Raising a lower bound a few operators at a time: 6 electrons in 5 orbitals of tert-butyl chloride with its C2–Cl bond stretched to 4.55 Å

tert-butyl chloride (C₄H₉Cl, SMILES CC(C)(C)Cl, with its heavy atoms numbered from the left), with its C2–Cl bond stretched from 1.81 to 4.55 Å. Bond lengths in Å: C2–C4 1.52. We keep 6 electrons in 5 atom-centred combinations of RHF/6-31G orbitals, and freeze the other 44. They are 1 = sp(C2→C4), 2 = sp(C4→C2), 3 = py(Cl), 4 = pz(Cl), 5 = py(C2).

Let a_p and b_p remove an up and a down electron from orbital p, and E_pq = a_p†a_q + b_p†b_q. Then H = Σ h_pq E_pq + ½ Σ (pq|rs) (E_pq E_rs − δ_qr E_ps) is defined by these rounded integrals, with h_pq = h_qp and (pq|rs) = (qp|rs) = (rs|pq). Any others are set to zero. That can drop small repulsion integrals, apart from their mean field, which we add to h. With that and the rounding, this H is only a model of the active space. Energies are in millihartree.
h11 = −1675, h22 = −1474, h33 = −1812, h44 = −1814, h55 = −1440, h12 = −463, h13 = −1, h15 = −56, h23 = −1, h25 = 58, h35 = 8
(11|11) = 825, (11|22) = 487, (11|33) = 120, (11|44) = 114, (11|55) = 607, (22|22) = 773, (22|33) = 107, (22|44) = 103, (22|55) = 362, (33|33) = 494, (33|44) = 444, (33|55) = 125, (44|44) = 503, (44|55) = 118, (55|55) = 602
(12|12) = 13, (15|15) = 66, (25|25) = 3, (34|34) = 27
(11|12) = 20, (11|15) = −4, (11|25) = −2, (11|35) = 10, (22|12) = 14, (22|15) = −13, (22|23) = 2, (22|25) = −15, (22|35) = 4, (33|15) = 6, (33|25) = 2, (44|15) = 5, (55|15) = 4, (55|25) = 6, (55|35) = 8
(12|15) = −2, (12|25) = −2

E₀ is the lowest energy of this finite-basis H for 6 electrons with total spin 0. ⟨H⟩ is linear in the moments γ_pq = ⟨E_pq⟩ and Γ(pq|rs) = ⟨E_pq E_rs⟩ − δ_qr γ_ps, the spin-free one- and two-electron reduced density matrices (RDMs). As H is real, we can take the state to be real, with γ_pq = γ_qp and Γ(pq|rs) = Γ(rs|pq) = Γ(qp|sr). Minimizing ⟨H⟩ over all values of the moments that meet a chosen set of necessary conditions is a semidefinite program, and gives a lower bound (the variational 2-RDM method, or bootstrap).

Our operators are the excitations E_pq, the triplet excitations M_pq = √6 b_p†a_q, the singlet pairs S_pq = b_q a_p + b_p a_q, the triplet pairs T_pq = √6 a_q a_p, the hole pairs S† and T†, and c_p = √2 a_p and c†. The square roots only clear fractions. Averaging a state over all directions of its spin leaves γ and Γ unchanged, so we always do so, for trial states too. Then γ and Γ determine the averages of our operators' products. Normal ordering gives
⟨E_pq†E_rs⟩ = δ_pr γ_qs + Γ(qp|rs)
⟨M_pq†M_rs⟩ = 3δ_pr γ_qs − Γ(qp|rs) − 2Γ(qs|rp)
⟨S_pq†S_rs⟩ = Γ(pr|qs) + Γ(ps|qr)
⟨T_pq†T_rs⟩ = Γ(pr|qs) − Γ(ps|qr)
For holes, add 2δ_pq w_rs + 2δ_rs w_pq − δ_ps w_rq − δ_rq w_ps to each Γ(pq|rs), where w = δ − γ.

The N-representability conditions that we impose are:
- Sum rules, two for the number of electrons and one for the total spin: Σ γ_pp = 6, Σ_r Γ(pq|rr) = 5γ_pq and Σ_r Γ(pr|rq) = −γ_pq.
- Box bounds: 0 ≤ γ_pp ≤ 2, 0 ≤ Γ(pp|qq) ≤ 4, and any other γ is within ±1 and Γ within ±2.
- ⟨A†A⟩ ≥ 0 for each single operator A above.
- The square O†O has ⟨O†O⟩ ≥ 0 for every real combination O of the operators in a chosen basis, so that their moment matrix ⟨A†B⟩ is positive semidefinite. It has a block for each type of operator, and the constant 1 counts as type E. Complete blocks give the P (S, T), Q (S†, T†) and G (E, M) conditions.

This H is small enough to diagonalize, so we do that first. To make a trial state, we take the main kets of the exact lowest state, and optimize and round their amplitudes. This trial state, which we don't normalize, gives an upper bound. In its kets, pq creates the singlet pair a_p†b_q† + a_q†b_p†, and pp creates a_p†b_p†.
ψ = 200|12 33 44⟩ + 190|11 33 44⟩ + 149|22 33 44⟩ − 52|12 35 44⟩ − 44|22 35 44⟩ − 40|11 35 44⟩ − 11|33 44 55⟩ + 9|11 23 44⟩ − 8|13 22 44⟩ − 3|15 23 44⟩ − 3|15 33 44⟩ + 3|25 33 44⟩ + 2|11 44 55⟩ + 2|12 44 55⟩
Its energy is U ≈ −7061.548, and its correlation energy, counted from the determinant of its most occupied natural orbitals, is 17.2. The orbitals hold 1.08, 0.92, 1.89, 2.00 and 0.11 electrons. By the gap we mean U minus the lower bound, and by a gain or loss a rise or fall of the lower bound. We also solve with complete blocks beforehand, and use that bound and E₀ to judge our progress and decide when to stop.

We start with the operators that act on a single orbital:
Complete blocks: c, c†
Block E: 1, E11, E22, E33, E44, E55
Block M: M11, M22, M33, M44, M55
Block S: S11, S22, S33, S44, S55
Block S†: S11†, S22†, S33†, S44†, S55†
The bound is then −7622.

At each step we look for single operators or small groups that would rule out the current minimizer, and shortlist them, mainly by cheap estimates that use ψ. We try each candidate by solving again, and keep the one that raises the bound most per operator. Those that we show or work through are picked afterwards: the winner, and a sample that favours large gains and violations. Choices are made before rounding, and ties or very near ties are broken arbitrarily. Gains, losses and computed bounds follow from the rounded gaps, so a very small gain or loss shows as zero. Moments, matrix entries, weights and other diagnostics are each rounded from unrounded values, so they can disagree in the last digits, or show as zero when small. Numbers are computed in floating point unless they are called proved. Proved bounds are rounded outwards, and the windows between them come from the printed numbers, as do percentages. By the minimizer we mean the optimal moments, taken near their analytic centre if they aren't unique.

In tables, O combines the new operators, and perhaps some already in the basis, so that its square has a negative average at the minimizer.

Steps 1 to 4, showing only what we keep:
step | gap | add | O | ⟨O†O⟩ | in ψ | gain
1 | 560 | E15 | E15 − 0.8 E11 + 0.6 E33 | −5.4 | 0.41 | 111
2 | 449 | S12† | S11† + 0.9 S12† | −9.4 | 0.03 | 107
3 | 342 | E25 | E25 − 0.8 E11 + 0.6 E33 | −5.4 | 0.44 | 99
4 | 242.9 | E53 | E55 + 0.8 E53 | −2.8 | 0.68 | 69.0

The dual solution is a certificate: it writes ⟨H⟩ as the bound plus nonnegative terms, such as weighted squares. A term's slack is its value in ψ, so the slacks add up to the gap and show where the bound, or ψ, falls short. In a tight certificate, an operator's square can therefore have a large weight only if the operator nearly annihilates ψ. A certificate's split into squares isn't unique, so squares that we quote in different places can come from different splits. If a square averages to −v at the minimizer, forcing it up to zero should raise the bound by about kv²/2, where k is its stiffness. A new operator often gains more than that, since it allows other squares too. One extra solve gives the stiffness of every square: 1/k = gᵀ(∇²Φ)⁻¹g, where g is the gradient of that average with respect to the independent moments, and Φ = −μ Σ log det is the interior-point solver's barrier, summed over the blocks and scalar inequalities, at the central path's point with μ = gap/200. These estimates can be a poor guide, so we leave them out at steps where box bounds account for much of the gap.

Step 5. The gap is 173.9. We try 39 candidates, and show 11.
Slack in each block or other part of the certificate, leaving out any that rounds to zero: box bounds 40, single operators 3, E 79, S 15, S† 16, c 8, c† 13.
(a) The minimizer has Γ(12|15) = 2 (0.01 in ψ; coefficient −4 in ⟨H⟩, counting every term with this moment), γ11 = 1.04, γ22 = 0.97, γ55 = 0.45, Γ(11|11) = 0.14, Γ(22|55) = 0.56 and Γ(25|52) = 0.18. For O = S11† − 0.9 S25†,
⟨O†O⟩ = [4 − 4γ11 + 2Γ(11|11)] + 0.81[2 − γ22 − γ55 + Γ(22|55) + Γ(25|52)] − 3.6Γ(12|15) = 0.12 + 1.07 − 7.20 = −6.01, against 1.5 in ψ.
Adding S25† would give the enlarged matrix the lowest eigenvalue −3.9, whose eigenvector's square has stiffness 5.9, which suggests a gain of 45. It gains 15.3.
(b) The minimizer has Γ(12|22) = 0.75 (0.44 in ψ; coefficient 28 in ⟨H⟩), Γ(22|22) = 0.04 (0.34 in ψ), Γ(11|22) = 0.95 and Γ(12|21) = 0.51. For O = S22 − 0.6 S12,
⟨O†O⟩ = 2Γ(22|22) + 0.36[Γ(11|22) + Γ(12|21)] − 2.4Γ(12|22) = 0.08 + 0.53 − 1.80 = −1.19, against 0.03 in ψ.
Adding S12 would give eigenvalue −1.5 and stiffness 35, so we expect 39. It gains 62.1.
(c) The minimizer has Γ(12|51) = 2 (0.01 in ψ; coefficient −4 in ⟨H⟩), Γ(12|52) = 2 (−0.01 in ψ; coefficient −4 in ⟨H⟩), γ25 = −0.07, Γ(15|51) = −0.28 and Γ(15|52) = 0.27. For O = E12 − 0.9 E15 − 0.7 E25,
⟨O†O⟩ = [γ22 + Γ(12|21)] + 0.81[γ55 + Γ(15|51)] + 0.49[γ55 + Γ(25|52)] − 1.8[γ25 + Γ(12|51)] − 1.4Γ(12|52) + 1.26Γ(15|52) = 1.48 + 0.14 + 0.31 − 3.47 − 2.80 + 0.34 = −4.00, against 1.5 in ψ.
Adding E12 would give eigenvalue −2.5 and stiffness 4.5, so we expect 14. It gains 25.0.
Gains from other candidates: E12 and E21 → 122.5; E21 → 52.9; M12, M25 and M51 → 91.3; M15, M21 and M52 → 70.2; M23 → 4.7; M25 → 8.4; M32 → 5.9; S15† → 12.9.
We keep S12, which takes a singlet pair from sp(C2→C4) and sp(C4→C2). The operator S12 − 0.9 S11 takes an electron from the antibonding combination of sp(C4→C2) and sp(C2→C4), φ2 − 0.9φ1 (where φ_p is orbital p), which holds only 0.018 electrons. So its square averages to only 0.034 in ψ, against 1.2 for S12 alone. The new certificate has S12 in the square of S12 − 0.74 S22 − 0.52 S11 − 0.07 S55, with weight 97.

Step 6. The gap is 111.8. We try 37 candidates, and show 13.
Slack by part: box bounds 40, single operators 3, E 50, S 1, S† 3, c 6, c† 9.
Terms with most slack, taking at most one from each block: the square of E11 + 0.86 E55 + 0.29 E22 − 1.7 + … with weight 145 has 44.
(a) The minimizer has Γ(12|51) = 2 (0.01 in ψ; coefficient −4 in ⟨H⟩), γ11 = 1.03, γ55 = 0.52, Γ(11|11) = 0.43, Γ(11|25) = −0.42, Γ(22|55) = 0.80 and Γ(25|52) = −0.31. For O = M25 + 0.8 M11,
⟨O†O⟩ = [3γ55 − 2Γ(22|55) − Γ(25|52)] + 0.64[3γ11 − 3Γ(11|11)] − 1.6[Γ(11|25) + 2Γ(12|51)] = 0.27 + 1.15 − 5.73 = −4.31, against 1.3 in ψ.
Adding M25 gains 11.5.
(b) The minimizer has Γ(12|52) = 2 (−0.01 in ψ; coefficient −4 in ⟨H⟩) and Γ(12|25) = 2 (−0.01 in ψ; coefficient −4 in ⟨H⟩). For A = E25, B = E52, C = E12 and D = E21,
⟨A†A⟩ = γ55 + Γ(25|52) = 0.22
⟨A†B⟩ = Γ(25|25) = −0.02, ⟨B†B⟩ = γ22 + Γ(25|52) = 0.67
⟨A†C⟩ = Γ(12|52) = 2, ⟨B†C⟩ = Γ(12|25) = 2, ⟨C†C⟩ = γ22 + Γ(12|21) = 1.57
⟨A†D⟩ = γ15 + Γ(12|25) = 1.95, ⟨B†D⟩ = Γ(12|52) = 2, ⟨C†D⟩ = Γ(12|12) = 0.39, ⟨D†D⟩ = γ11 + Γ(12|21) = 1.62
So O = A + 0.9B − 0.8C − 0.8D has ⟨O†O⟩ = −8.8, against 3.3 in ψ.
Adding E12, E21 and E52 gains 81.6, and separately they gain 18.8, 13.8 and 5.3.
(c) The minimizer has Γ(12|52) = 2 (−0.01 in ψ; coefficient −4 in ⟨H⟩), γ22 = 0.97 and Γ(12|21) = 0.59. For O = E25 − 0.7 E12,
⟨O†O⟩ = [γ55 + Γ(25|52)] + 0.49[γ22 + Γ(12|21)] − 1.4Γ(12|52) = 0.21 + 0.76 − 2.80 = −1.83, against 0.81 in ψ.
Adding E12 gains 18.8.
Gains from other candidates: E21 → 13.8; E32 → 6.8; E35 → 16.0; M15 → 7.0; M21 → 1.2; M21 and M52 → 17.0; M32 → 6.0; S15 → 18.5; S15† → 13.7; S25† → 20.0.
We keep E12, E21 and E52. The operator E21 − 1.1 E22 takes an electron from the antibonding combination of sp(C2→C4) and sp(C4→C2), φ1 − 1.1φ2, which holds only 0.018 electrons. So its square averages to only 0.054 in ψ, against 1.7 for E21 alone. The new certificate has E21 in the square of E22 − 0.99 E11 − 0.83 E21 + 0.3 + …, with weight 119, and its cross terms with E21 supply −257 of the coefficient −926 of γ12 in ⟨H⟩.

Step 7. The gap is 30.2. We try 34 candidates.
Terms with most slack: 4.0(2 + Γ(22|23)) has 8; the square of E11 + 0.7 E55 + 0.65 E15 − 1.08 + … with weight 26 has 7.
The off-diagonal moments that lower the minimizer's energy most, relative to ψ, are Γ(15|51) = −0.35 (−0.06 in ψ; coefficient 66 in ⟨H⟩), Γ(11|35) = −1.26 (−0.46 in ψ; coefficient 20 in ⟨H⟩), γ15 = 0.12 (0.01 in ψ; coefficient −112 in ⟨H⟩) and Γ(22|23) = −2 (0.02 in ψ; coefficient 4 in ⟨H⟩).
As a check, we then solve for each operator not yet in block E, with these gains: E13 → 0.0; E14 → 0.0; E23 → 5.8; E24 → 0.0; E31 → 0.0; E32 → 8.3; E34 → 0.0; E35 → 4.0; E41 → 0.0; E42 → 0.0; E43 → 0.0; E45 → 0.0; E51 → 10.7; E54 → 0.0.
And for each not yet in block M: M12 → 3.9; M13 → 0.0; M14 → 0.0; M15 → 3.0; M21 → 0.2; M23 → 5.6; M24 → 0.0; M25 → 0.8; M31 → 0.0; M32 → 6.4; M34 → 0.0; M35 → 0.1; M41 → 0.0; M42 → 0.0; M43 → 0.0; M45 → 0.0; M51 → 0.0; M52 → 0.0; M53 → 0.8; M54 → 0.0.
And for each not yet in block S: S13 → 0.0; S14 → 0.0; S15 → 3.1; S23 → 7.0; S24 → 0.0; S25 → 1.7; S34 → 0.0; S35 → 1.4; S45 → 0.0.
The best of these is also the best of our candidates. We keep E51, which moves an electron from sp(C2→C4) to py(C2). The operator E51 − 1.1 E52 takes an electron from the antibonding combination of sp(C2→C4) and sp(C4→C2), φ1 − 1.1φ2, which holds only 0.018 electrons. So its square averages to only 0.039 in ψ, against 1.0 for E51 alone. The new certificate has E51 in the square of E11 + 0.94 E22 + 0.92 E51 − 0.91 E52 + 0.48 E15 − 1.58 + …, with weight 38, and its cross terms with E51 supply 33 of the coefficient 66 of Γ(15|15) in ⟨H⟩.

Step 8. The gap is 19.51. We try 33 candidates, and show 8.
Off the diagonal, the energy is lowered most by Γ(11|35) = −1.22 (−0.46 in ψ; coefficient 20 in ⟨H⟩), Γ(22|23) = −2 (0.02 in ψ; coefficient 4 in ⟨H⟩) and Γ(15|51) = −0.14 (−0.06 in ψ; coefficient 66 in ⟨H⟩).
The minimizer has Γ(35|55) = 0.17 (0.00 in ψ; coefficient 16 in ⟨H⟩), Γ(33|35) = −0.73 (−0.44 in ψ; coefficient 0 in ⟨H⟩), Γ(33|33) = 1.65, Γ(33|55) = 0.19, Γ(35|35) = 0, Γ(35|53) = 0.17 and Γ(55|55) = 0.01. For O = S35 − 0.7 S55 + 0.4 S33,
⟨O†O⟩ = [Γ(33|55) + Γ(35|53)] + 0.98Γ(55|55) + 0.32Γ(33|33) − 2.8Γ(35|55) + 1.6Γ(33|35) − 1.12Γ(35|35) = 0.36 + 0.01 + 0.53 − 0.48 − 1.17 + 0.00 = −0.75, against 0.081 in ψ.
Adding S35 gains 1.50.
Other candidates:
add | O | ⟨O†O⟩ | in ψ | gain
E32 | E32 + 0.7 E22 | −2.1 | 0.70 | 7.79
M23 | M22 − 0.9 M23 | −6.9 | 4.1 | 5.17
M32 | M32 − 0.9 M22 | −9.0 | 1.7 | 6.95
S13 | S12 − 0.8 S11 − 0.7 S13 | −0.91 | 0.53 | 0.00
S23 | S22 + S23 | −6.6 | 1.6 | 6.55
S23† | S23† + 0.9 S22† | −6.6 | 0.80 | 7.97
S35† | S35† + 0.7 S33† − 0.4 S55† | −0.78 | 0.080 | 1.58
We keep S23†, which puts a singlet pair into sp(C4→C2) and py(Cl). The new certificate has S23† in the square of S23† + 0.15 S22† + …, with weight 6.6, and its cross terms with S23† supply all of the coefficient 4 of Γ(22|23) in ⟨H⟩.

Step 9. The gap is 11.54. We try 33 candidates, and show 7.
Slack by part: single operators 0.2, E 9.3, M 0.4, S† 0.7, c 0.3, c† 0.6.
The minimizer has Γ(33|35) = −0.73 (−0.44 in ψ; coefficient 0 in ⟨H⟩) and Γ(35|55) = 0.17 (0.00 in ψ; coefficient 16 in ⟨H⟩). For A = S35†, B = S33† and C = S55†,
⟨A†A⟩ = 2 − γ33 − γ55 + Γ(33|55) + Γ(35|53) = 0.35
⟨A†B⟩ = −2γ35 + 2Γ(33|35) = −0.35, ⟨B†B⟩ = 4 − 4γ33 + 2Γ(33|33) = 0
⟨A†C⟩ = −2γ35 + 2Γ(35|55) = 1.46, ⟨B†C⟩ = 2Γ(35|35) = 0, ⟨C†C⟩ = 4 − 4γ55 + 2Γ(55|55) = 3.29
So O = A + 0.7B − 0.4C has ⟨O†O⟩ = −0.78, against 0.080 in ψ.
Adding S35† would give eigenvalue −0.48 and stiffness 0.56, so we expect 0.06. It gains 1.64.
Other candidates:
add | lowest eigenvector of the enlarged matrix | eigenvalue −v | eigenvector's square in ψ | k | kv²/2 | gain
E35 | 0.7 E35 − 0.4 E12 + 0.4 E11 + 0.3 E21 + … | −1.5 | 0.01 | 6.7 | 7.5 | 5.17
M12 | 0.7 M12 + 0.5 M44 − 0.3 M33 − 0.3 M11 + … | −0.089 | 0.0092 | 0.021 | <0.01 | 0.40
M53 | 0.6 M33 − 0.6 M55 − 0.5 M53 − 0.2 M22 + … | −0.83 | 0.30 | 0.092 | 0.03 | 1.65
S35 | 0.8 S35 − 0.6 S55 + 0.3 S33 + … | −0.47 | 0.041 | 3.3 | 0.36 | 1.57
S13† | 0.8 S23† + 0.5 S13† + 0.2 S22† + 0.2 S12† + … | −0.074 | 0.015 | 0.081 | <0.01 | 0.00
S13†, S15†, S25† | 0.6 S25† + 0.5 S13† − 0.5 S23† + 0.4 S15† + … | −1.5 | 0.01 | 0.029 | 0.03 | 0.24
We keep E35, which moves an electron from py(C2) to py(Cl). To see why E35 and the constant go together, note that E35|12 35 44⟩ = 2 |12 33 44⟩ and E35|15 23 44⟩ = −|12 33 44⟩. In ψ, |12 35 44⟩, |15 23 44⟩ and |12 33 44⟩ have amplitudes −52, −3 and 200, so they cancel in E35 + 0.51. Its square averages to 0.029 in ψ, against 0.22 for E35 alone. The new certificate has E35 in the square of E35 + 0.3 E55 + 0.22 E11 + 0.3 + …, with weight 20, and its cross terms with E35 supply 8.9 of the coefficient 20 of Γ(11|35) in ⟨H⟩.

Step 10. The gap is 6.37. We try 30 candidates, and show 13.
Slack by part: single operators 0.2, E 4.6, M 0.4, S† 0.8, c 0.4.
Terms with most slack: the square of E22 − 0.79 E15 + 0.61 E11 − 1.31 + … with weight 110 has 1.7; the square of S12† + 0.67 S22† + 0.58 S11† + 0.3 S23† + … with weight 38 has 0.6; the square of M11 + M22 + 0.19 M55 + 0.19 M33 with weight 77 has 0.38.
(a) The minimizer has γ25 = −0.06 (−0.01 in ψ; coefficient 116 in ⟨H⟩) and Γ(25|44) = −0.12 (−0.03 in ψ; coefficient 0 in ⟨H⟩). For A = M44, B = M11, C = M22 and D = M25,
⟨A†A⟩ = 3γ44 − 3Γ(44|44) = 0
⟨A†B⟩ = −Γ(11|44) − 2Γ(14|41) = 0, ⟨B†B⟩ = 3γ11 − 3Γ(11|11) = 1.76
⟨A†C⟩ = −Γ(22|44) − 2Γ(24|42) = 0, ⟨B†C⟩ = −Γ(11|22) − 2Γ(12|21) = −1.762, ⟨C†C⟩ = 3γ22 − 3Γ(22|22) = 1.77
⟨A†D⟩ = −2Γ(24|45) − Γ(25|44) = 0.066, ⟨B†D⟩ = −Γ(11|25) − 2Γ(12|51) = 0.010, ⟨C†D⟩ = 3γ25 − 3Γ(22|25) = −0.104, ⟨D†D⟩ = 3γ55 − 2Γ(22|55) − Γ(25|52) = 0.23
So O = A − 0.7B − 0.7C − 0.5D has ⟨O†O⟩ = −0.071, against 0.022 in ψ.
Adding M25 would give eigenvalue −0.034 and stiffness 0.068, so we expect less than 0.01. It gains 1.15.
(b) The minimizer has Γ(33|35) = −0.552 (−0.44 in ψ; coefficient 0 in ⟨H⟩), Γ(35|55) = −0.037 (−0.004 in ψ; coefficient 16 in ⟨H⟩), Γ(33|33) = 1.60, Γ(33|55) = 0.216, Γ(35|35) = 0.029, Γ(35|53) = 0.191 and Γ(55|55) = 0.008. For O = S55 + 0.9 S35 + 0.3 S33,
⟨O†O⟩ = 2Γ(55|55) + 0.81[Γ(33|55) + Γ(35|53)] + 0.18Γ(33|33) + 3.6Γ(35|55) + 1.2Γ(35|35) + 1.08Γ(33|35) = 0.016 + 0.330 + 0.288 − 0.133 + 0.035 − 0.596 = −0.060, against 0.033 in ψ.
Adding S35 would give eigenvalue −0.036 and stiffness 0.14, so we expect less than 0.01. It gains 0.30.
Gains from other candidates: E31 → 0.00; E32 → 0.00; M12 → 0.46; M21 → 0.09; M21 and M35 → 0.65; M23 → 0.00; M32 → 0.00; M35 → 0.55; S23 → 0.12; S25 → 0.19; T12 and T15 → 1.49.
We keep M25, which moves an electron from py(C2) to sp(C4→C2) and flips its spin. Since M25 takes an electron from the nearly empty py(C2), it nearly annihilates ψ, and its square averages to only 0.16 there. The new certificate has M25 in the square of M22 + 0.99 M11 + 0.2 M25 + …, with weight 72, and its cross terms with M25 supply 87 of the coefficient 116 of γ25 in ⟨H⟩.

Step 11. The gap is 5.22. We try 29 candidates, and show 8.
(a) The minimizer has γ35 = −0.55 (−0.44 in ψ; coefficient 16 in ⟨H⟩) and Γ(33|33) = 1.65 (1.77 in ψ). For A = S33†, B = S35† and C = S55†,
⟨A†A⟩ = 4 − 4γ33 + 2Γ(33|33) = 0.001
⟨A†B⟩ = −2γ35 + 2Γ(33|35) = 0.045, ⟨B†B⟩ = 2 − γ33 − γ55 + Γ(33|55) + Γ(35|53) = 0.352
⟨A†C⟩ = 2Γ(35|35) = 0.04, ⟨B†C⟩ = −2γ35 + 2Γ(35|55) = 1.05, ⟨C†C⟩ = 4 − 4γ55 + 2Γ(55|55) = 3.28
So O = A − 0.7B + 0.2C has ⟨O†O⟩ = −0.036, against 0.0072 in ψ.
Adding S35† would give eigenvalue −0.049 and stiffness 0.010, so we expect less than 0.01. It gains 0.51.
(b) The minimizer has Γ(15|32) = 0 (0.23 in ψ; coefficient 0 in ⟨H⟩) and Γ(23|52) = 0.37 (0.20 in ψ; coefficient 0 in ⟨H⟩). For A = M35, B = M21 and C = M22,
⟨A†A⟩ = 3γ55 − 2Γ(33|55) − Γ(35|53) = 0.00
⟨A†B⟩ = −Γ(12|35) − 2Γ(15|32) = 0.59, ⟨B†B⟩ = 3γ11 − 2Γ(11|22) − Γ(12|21) = 1.46
⟨A†C⟩ = −Γ(22|35) − 2Γ(23|52) = −0.19, ⟨B†C⟩ = 3γ12 − 3Γ(12|22) = 1.60, ⟨C†C⟩ = 3γ22 − 3Γ(22|22) = 1.76
So O = A − 0.8B + 0.6C has ⟨O†O⟩ = −1.1, against 0.04 in ψ.
Adding M21 and M35 would give eigenvalue −0.73 and stiffness 0.0034, so we expect less than 0.01. They gain 0.33, and separately they gain 0.26 and 0.17.
(c) The minimizer has Γ(11|25) = −0.060 (−0.02 in ψ; coefficient −4 in ⟨H⟩), Γ(12|21) = 0.585 (0.576 in ψ; coefficient 13 in ⟨H⟩), Γ(11|22) = 0.585, Γ(11|55) = 0.17, Γ(12|51) = 0.007 and Γ(15|51) = −0.14. For O = T12 + 0.2 T15,
⟨O†O⟩ = [Γ(11|22) − Γ(12|21)] + 0.04[Γ(11|55) − Γ(15|51)] + 0.4[Γ(11|25) − Γ(12|51)] = 0.0000 + 0.0124 − 0.0268 = −0.0144, against 0.0006 in ψ.
Adding T12 and T15 would give eigenvalue −0.014 and stiffness 4900, so we expect 0.48. They gain 0.54.
Gains from other candidates: M21 → 0.26; M32 → 0.00; M35 → 0.17; M52 → 0.23; S23 → 0.24.
We keep S35†, which puts a singlet pair into py(Cl) and py(C2). The new certificate has S35† in the square of S33† − 0.26 S35† − 0.14 S23† + 0.06 S55†, with weight 57, and its cross terms with S35† supply all of the coefficient 4 of Γ(25|33) in ⟨H⟩.

Step 12. The gap is 4.71. We try 29 candidates, and show 10.
Off the diagonal, the energy is lowered most by Γ(15|51) = −0.13 (−0.06 in ψ; coefficient 66 in ⟨H⟩), γ25 = −0.042 (−0.013 in ψ; coefficient 116 in ⟨H⟩) and Γ(11|35) = −0.53 (−0.46 in ψ; coefficient 20 in ⟨H⟩).
add | eigenvector | −v | in ψ | k | kv²/2 | gain
M12, M21, M35 | 0.7 M35 − 0.4 M21 − 0.4 M12 − 0.3 M44 + … | −0.89 | 0.003 | 0.0028 | <0.01 | 0.88
M21, M35 | 0.7 M35 − 0.5 M21 − 0.4 M44 + 0.4 M22 + … | −0.69 | 0.008 | 0.0030 | <0.01 | 0.19
M23 | 0.9 M25 + 0.3 M23 + 0.2 M55 + 0.2 M33 + … | −0.089 | 0.024 | 0.072 | <0.01 | 0.00
M35 | 0.7 M35 − 0.5 M44 + 0.3 M22 + 0.3 M11 + … | −0.44 | 0.004 | 0.0033 | <0.01 | 0.01
M52 | 0.5 M22 + 0.5 M11 − 0.5 M33 − 0.05 M52 + … | −0.0048 | 0.0054 | 4700 | 0.05 | 0.19
S15 | 0.5 S15 + 0.5 S12 + 0.5 S55 − 0.4 S11 + … | −0.012 | 0.012 | 51 | <0.01 | 0.34
S23 | 0.7 S12 − 0.6 S11 − 0.3 S22 − 0.2 S23 + … | −0.032 | 0.028 | 170 | 0.09 | 0.16
S35 | 0.7 S35 + 0.5 S12 − 0.4 S22 − 0.3 S11 + … | −0.13 | 0.005 | 3.2 | 0.03 | 0.09
T12, T15 | T12 + 0.2 T15 | −0.012 | 0.0006 | 5900 | 0.42 | 0.49
T23†, T35† | T35† + 0.2 T23† | −0.010 | 0.0005 | 2700 | 0.14 | 0.28
We keep S15, which takes a singlet pair from sp(C2→C4) and py(C2). Since S15 takes an electron from the nearly empty py(C2), it nearly annihilates ψ, and its square averages to only 0.048 there. The new certificate has S15 in the square of S12 − 0.98 S11 + 0.58 S15 + 0.14 S55 + …, with weight 30.

Step 13. The gap is 4.37. We try 27 candidates, and show 7.
Slack by part: single operators 0.21, E 2.92, M 0.14, S 0.37, S† 0.73.
add | eigenvector | −v | in ψ | k | kv²/2 | gain
M21, M35 | 0.7 M35 − 0.5 M21 − 0.4 M44 + 0.4 M22 + … | −0.69 | 0.008 | 0.0028 | <0.01 | 0.04
M23 | 0.9 M25 + 0.3 M23 + 0.2 M33 + 0.2 M55 + … | −0.091 | 0.025 | 0.064 | <0.01 | 0.00
M52 | 0.5 M22 − 0.5 M33 − 0.5 M55 − 0.04 M52 + … | −0.0033 | 0.0039 | 4300 | 0.02 | 0.13
S25 | 0.9 S15 − 0.5 S25 − 0.2 S22 + 0.1 S12 + … | −0.028 | 0.0069 | 180 | 0.07 | 0.77
S25† | 0.9 S23† − 0.3 S25† + 0.1 S22† + 0.05 S11† + … | −0.11 | 0.018 | 0.058 | <0.01 | 0.10
T12, T15 | T12 + 0.2 T15 | −0.0093 | 0.00053 | 8000 | 0.35 | 0.38
T23†, T35† | T35† + 0.2 T23† | −0.0093 | 0.00053 | 2700 | 0.12 | 0.26
We keep S25, which takes a singlet pair from sp(C4→C2) and py(C2). The operator S25 − 0.9 S15 takes an electron from the antibonding combination of sp(C4→C2) and sp(C2→C4), φ2 − 0.9φ1, which holds only 0.018 electrons. So its square averages to only 0.0056 in ψ, against 0.064 for S25 alone. The new certificate has S25 in the square of S15 − 0.6 S25 − 0.52 S22 + 0.49 S12 + …, with weight 30, and its cross terms with S25 supply −18 of the coefficient −26 of Γ(15|22) in ⟨H⟩.

Step 14. The gap is 3.60. We try 26 candidates.
Terms with most slack: the square of E22 − 0.63 E21 − 0.46 E55 + 0.37 E12 + … with weight 146 has 0.9; the square of S12† + 0.63 S22† + 0.62 S11† + 0.28 S23† + … with weight 43 has 0.5.
As a check, we then solve for each operator not yet in block M, with these gains: M12 → 0.05; M13 → 0.00; M14 → 0.00; M15 → 0.12; M21 → 0.08; M23 → 0.00; M24 → 0.00; M31 → 0.00; M32 → 0.00; M34 → 0.00; M35 → 0.00; M41 → 0.00; M42 → 0.00; M43 → 0.00; M45 → 0.00; M51 → 0.08; M52 → 0.12; M53 → 0.01; M54 → 0.00.
And for each not yet in block S: S13 → 0.00; S14 → 0.00; S23 → 0.24; S24 → 0.00; S34 → 0.00; S35 → 0.02; S45 → 0.00.
And for each not yet in block S†: S13† → 0.00; S14† → 0.00; S15† → 0.18; S24† → 0.00; S25† → 0.16; S34† → 0.00; S45† → 0.00.
The same check in block E gives only gains that round to zero.
The best of these is also the best of our candidates. We keep S23, which takes a singlet pair from sp(C4→C2) and py(Cl).

Step 15. The gap is 3.36. We try 25 candidates, and show 7.
Off the diagonal, the energy is lowered most by Γ(15|51) = −0.11 (−0.06 in ψ; coefficient 66 in ⟨H⟩), γ25 = −0.034 (−0.013 in ψ; coefficient 116 in ⟨H⟩) and Γ(11|35) = −0.51 (−0.46 in ψ; coefficient 20 in ⟨H⟩).
add | eigenvector | −v | in ψ | k | kv²/2 | gain
E13 | 0.8 E25 − 0.4 E55 − 0.3 E13 − 0.1 E21 + … | −0.040 | 0.027 | 0.12 | <0.01 | 0.02
E32 | 0.7 E32 − 0.5 E52 + 0.4 E51 − 0.2 E55 + … | −0.22 | 0.015 | 0.020 | <0.01 | 0.11
M21, M35 | 0.7 M35 − 0.5 M21 − 0.4 M44 + 0.3 M22 + … | −0.61 | 0.012 | 0.0034 | <0.01 | 0.11
S13† | 0.6 S23† + 0.5 S13† + 0.4 S22† − 0.3 S33† + … | −0.057 | 0.0026 | 0.0087 | <0.01 | 0.00
S15†, S25† | 0.7 S23† − 0.5 S25† − 0.4 S15† + 0.1 S22† + … | −0.13 | 0.005 | 3.4 | 0.03 | 0.73
S25† | 0.9 S23† + 0.3 S22† − 0.3 S25† + 0.1 S12† + … | −0.065 | 0.0070 | 5.5 | 0.01 | 0.61
T12, T15 | T12 + 0.2 T15 | −0.0083 | 0.00053 | 9900 | 0.34 | 0.35
We keep S25†, which puts a singlet pair into sp(C4→C2) and py(C2). Note that S23†|12 35 44⟩ = −S25†|12 33 44⟩ and S23†|15 23 44⟩ = 2 S25†|12 33 44⟩. In ψ, |12 35 44⟩, |15 23 44⟩ and |12 33 44⟩ have amplitudes −52, −3 and 200, so they cancel in S23† − 0.23 S25†. Its square averages to 0.0044 in ψ, against 0.050 for S23† alone. The new certificate has S25† in the square of S23† − 0.2 S25† + 0.15 S12† + 0.14 S11† + …, with weight 77, and its cross terms with S25† supply −4.7 of the coefficient −26 of Γ(15|22) in ⟨H⟩.

Step 16. The gap is 2.750. We try 24 candidates, and show 8.
Slack by part: E 1.12, M 0.16, S 0.79, S† 0.58, c† 0.10.
add | eigenvector | −v | in ψ | k | kv²/2 | gain
E32 | 0.7 E32 − 0.5 E52 + 0.4 E51 − 0.2 E55 + … | −0.13 | 0.021 | 0.018 | <0.001 | 0.054
M15 | 0.8 M44 − 0.3 M11 − 0.3 M22 + 0.3 M15 + … | −0.010 | 0.0013 | 0.012 | <0.001 | 0.146
M21, M35 | 0.7 M35 − 0.5 M21 − 0.4 M44 + 0.3 M22 + … | −0.44 | 0.025 | 0.0027 | <0.001 | 0.118
M35 | 0.7 M35 − 0.6 M44 + 0.3 M11 + 0.2 M22 + … | −0.25 | 0.009 | 0.0025 | <0.001 | 0.047
M51 | 0.5 M22 + 0.5 M11 − 0.4 M44 − 0.03 M51 + … | −0.0021 | 0.0031 | 350 | 0.001 | 0.092
S35 | 0.7 S35 − 0.4 S12 + 0.4 S15 − 0.3 S25 + … | −0.079 | 0.0058 | 0.041 | <0.001 | 0.070
T12, T15 | T12 + 0.2 T15 | −0.0018 | 0.00058 | 9100 | 0.015 | 0.012
T12, T25 | T12 + 0.2 T25 | −0.0026 | 0.00034 | 6700 | 0.023 | 0.019
We keep M15, which moves an electron from py(C2) to sp(C2→C4) and flips its spin.

Step 17. The gap is 2.604. We try 23 candidates, and show 4.
Gains from some candidates: M12 → 0.036; M21 → 0.084; M35 → 0.007; S13† → 0.000.
A larger group can help where its members can't. So when progress is slow, we may also add many of a block's operators at once, and repeatedly drop those that the certificate needs least. Of the groups along the way that are small enough for one step (never over 14) and keep over 15% of the gain that the pruning starts with, we take the one that gains most per operator. Blocks that are hardly violated or lack fewer than four operators are left out. A dash means that the operators added gain too little to be worth pruning, or that pruning left no such group.
block | lowest eigenvalue if complete | missing operators | gain from all | group left by pruning | its gain | per operator
E | −0.15 | 12 | 0.301 | E13, E23, E31, E32, E42, E43, E45 | 0.289 | 0.041
M | −0.47 | 18 | 0.697 | M12, M21, M23, M31, M35, M51, M52 | 0.567 | 0.081
S | −0.18 | 6 | 0.022 | – | – | –
S† | −0.15 | 6 | 0.231 | S13†, S14†, S15†, S24†, S34†, S45† | 0.231 | 0.039
T | −0.15 | 10 | 0.009 | – | – | –
T† | −0.10 | 10 | 0.172 | – | – | –
We keep M21, which moves an electron from sp(C2→C4) to sp(C4→C2) and flips its spin.

Step 18. The gap is 2.520. We try 23 candidates, and show 10.
Terms with most slack: the square of E22 − 0.39 E21 + 0.29 E12 − 0.95 + … with weight 261 has 0.6; the square of S25 + 0.33 S23 + 0.28 S22 − 0.18 S11 + … with weight 48 has 0.6.
(a) The minimizer has γ11 = 1.079 (1.085 in ψ) and Γ(15|51) = −0.10 (−0.06 in ψ; coefficient 66 in ⟨H⟩). For A = M11, B = M21, C = M12 and D = M55,
⟨A†A⟩ = 3γ11 − 3Γ(11|11) = 1.7418
⟨A†B⟩ = −3Γ(11|12) = −1.60993, ⟨B†B⟩ = 3γ11 − 2Γ(11|22) − Γ(12|21) = 1.4969
⟨A†C⟩ = 3γ12 − 3Γ(11|12) = 1.3211, ⟨B†C⟩ = −3Γ(12|12) = −1.2216, ⟨C†C⟩ = 3γ22 − 2Γ(11|22) − Γ(12|21) = 1.016
⟨A†D⟩ = −Γ(11|55) − 2Γ(15|51) = 0.0639, ⟨B†D⟩ = −Γ(12|55) − 2Γ(15|52) = 0.0036, ⟨C†D⟩ = −Γ(12|55) − 2Γ(15|52) = 0.004, ⟨D†D⟩ = 3γ55 − 3Γ(55|55) = 0.449
So O = A + 0.8B − 0.35C − 0.15D has ⟨O†O⟩ = −0.0018, against 0.0075 in ψ.
Adding M12 would give eigenvalue −0.0025 and stiffness 1400, so we expect 0.004. It gains 0.060.
(b) The minimizer has Γ(12|25) = −0.019 (−0.008 in ψ; coefficient −4 in ⟨H⟩) and Γ(12|21) = 0.5794 (0.5760 in ψ; coefficient 13 in ⟨H⟩). For A = T12 and B = T25,
⟨A†A⟩ = Γ(11|22) − Γ(12|21) = 0.0009
⟨A†B⟩ = Γ(12|25) − Γ(15|22) = −0.038, ⟨B†B⟩ = Γ(22|55) − Γ(25|52) = 0.21
So O = A + 0.2B has ⟨O†O⟩ = −0.0059, against 0.00040 in ψ.
Adding T12 and T25 would give eigenvalue −0.0056 and stiffness 33000, so we expect 0.52. They gain 0.426.
(c) The minimizer has γ55 = 0.15 (0.11 in ψ). For A = T35† and B = T23†,
⟨A†A⟩ = 6 − 3γ33 − 3γ55 + Γ(33|55) − Γ(35|53) = 0
⟨A†B⟩ = 3γ25 + Γ(23|35) − Γ(25|33) = −0.037, ⟨B†B⟩ = 6 − 3γ22 − 3γ33 + Γ(22|33) − Γ(23|32) = 0.24
So O = A + 0.2B has ⟨O†O⟩ = −0.0052, against 0.00062 in ψ.
Adding T23† and T35† would give eigenvalue −0.0056 and stiffness 1800, so we expect 0.028. They gain 0.050.
Gains from other candidates: E23 → 0.000; E31 → 0.000; M35 → 0.015; M53 → 0.000; S13 → 0.000; S13† → 0.000; T12 and T15 → 0.411.
We keep T12 and T25.

With 21 operators added, the bound is −7063.642 and the gap is 2.094. We stop here to keep the program small.

To judge what completing one block would gain, we can add up kv²/2 over the negative eigenvectors that it would have at the last minimizer:
block | lowest eigenvalue | Σ kv²/2 | gain
E | −0.16 | <0.001 | 0.151
M | −0.44 | 0.001 | 0.548
S | −0.19 | <0.001 | 0.001
S† | −0.15 | <0.001 | 0.135
T | −0.13 | <0.001 | 0.056
T† | −0.10 | <0.001 | 0.120
Completing every block, which gives all of P, Q and G, would leave a gap of 0.717. Adding the T1 and T2 conditions as well, ⟨O†O + OO†⟩ ≥ 0 for every cubic O, would leave 0.145.

Every eigenstate is also stationary, with ⟨[H, E_pq]⟩ = 0, which is linear in the same moments.
This is what the most violated of these conditions would have gained at step 5, where the gap was 173.9 and our choice gained 62.1:
condition | value at the minimizer | gain
⟨[H, E12]⟩ = 0 | 314 | 0.0
⟨[H, E13]⟩ = 0 | −140 | 0.0
⟨[H, E15]⟩ = 0 | 146 | 6.1
⟨[H, E23]⟩ = 0 | −1480 | 0.0
⟨[H, E25]⟩ = 0 | −104 | 1.2
Imposing them for all p and q gains 15.7 at that step, 0.018 with the final basis, and 0.000 with complete blocks.

A cheaper search takes the candidate with the highest score per operator at each step, without trying the others. Let −v be the lowest eigenvalue that the candidate's block would have at the minimizer, and s the average in ψ of that eigenvector's square. To offset the factors √6, we divide the violations in blocks M, T and T† by 3 before comparing them. From the same start, each score picks up to 13 operators, and stops sooner if it finds no candidate that fits. These are its picks, and the gap after each:
By the violation v: S25 → 470; S15 → 426; S12 → 354; S35† → 340; S23† → 332; E35 → 274.5; E15 → 207.5; E25 → 171.6; S12† → 76.9; S25† → 67.2; E21 → 19.19; E12 → 11.98; S15† → 7.05.
By the relative violation v/(v + s): S12† → 452; M25 → 360; M15 → 318; M12 → 245.5; S12 → 232.1; M21 → 196.4; E15 → 150.2; E25 → 137.5; M35 → 106.1; E35 → 74.6; S23† → 66.6; E12 → 63.5; S13† → 63.5.
By their product v²/(v + s): S25 → 470; S15 → 426; S12 → 354; S35† → 340; S23† → 332; E35 → 274.5; S12† → 157.0; E15 → 87.8; E25 → 76.9; S25† → 67.2; E21 → 19.19; E12 → 11.98; S15† → 7.05.
The search above left 4.71 after 13 operators.

The sum-of-squares certificate for the conditions that we chose, rounded to rational numbers and verified in exact arithmetic, proves E₀ ≥ −7063.642. These are some of its main squares:
weight | operator | slack
223 | E11 − 0.47 E12 + 0.47 E21 − 1.11 + … | 0.14
215 | E22 − 0.45 E21 + 0.37 E12 − 0.9 + … | 0.46
129 | S12† + 0.78 S11† + 0.44 S22† + 0.05 S55† + … | 0.18
79 | M11 + 0.67 M21 + 0.38 M22 − 0.1 M55 + … | 0.39
21 | S55 + 0.65 S11 − 0.48 S12 + 0.07 S15 + … | 0.04
13 | S12 − 0.84 S22 + 0.76 S15 − 0.37 S11 + … | 0.03

With the trial state, we have proved −7063.642 ≤ E₀ ≤ −7061.547, a window of 2.095, or 12% of ψ's correlation energy. Our earlier diagonalization gave E₀ ≈ −7061.692, so the lower bound is off by 1.950 and the upper by 0.145.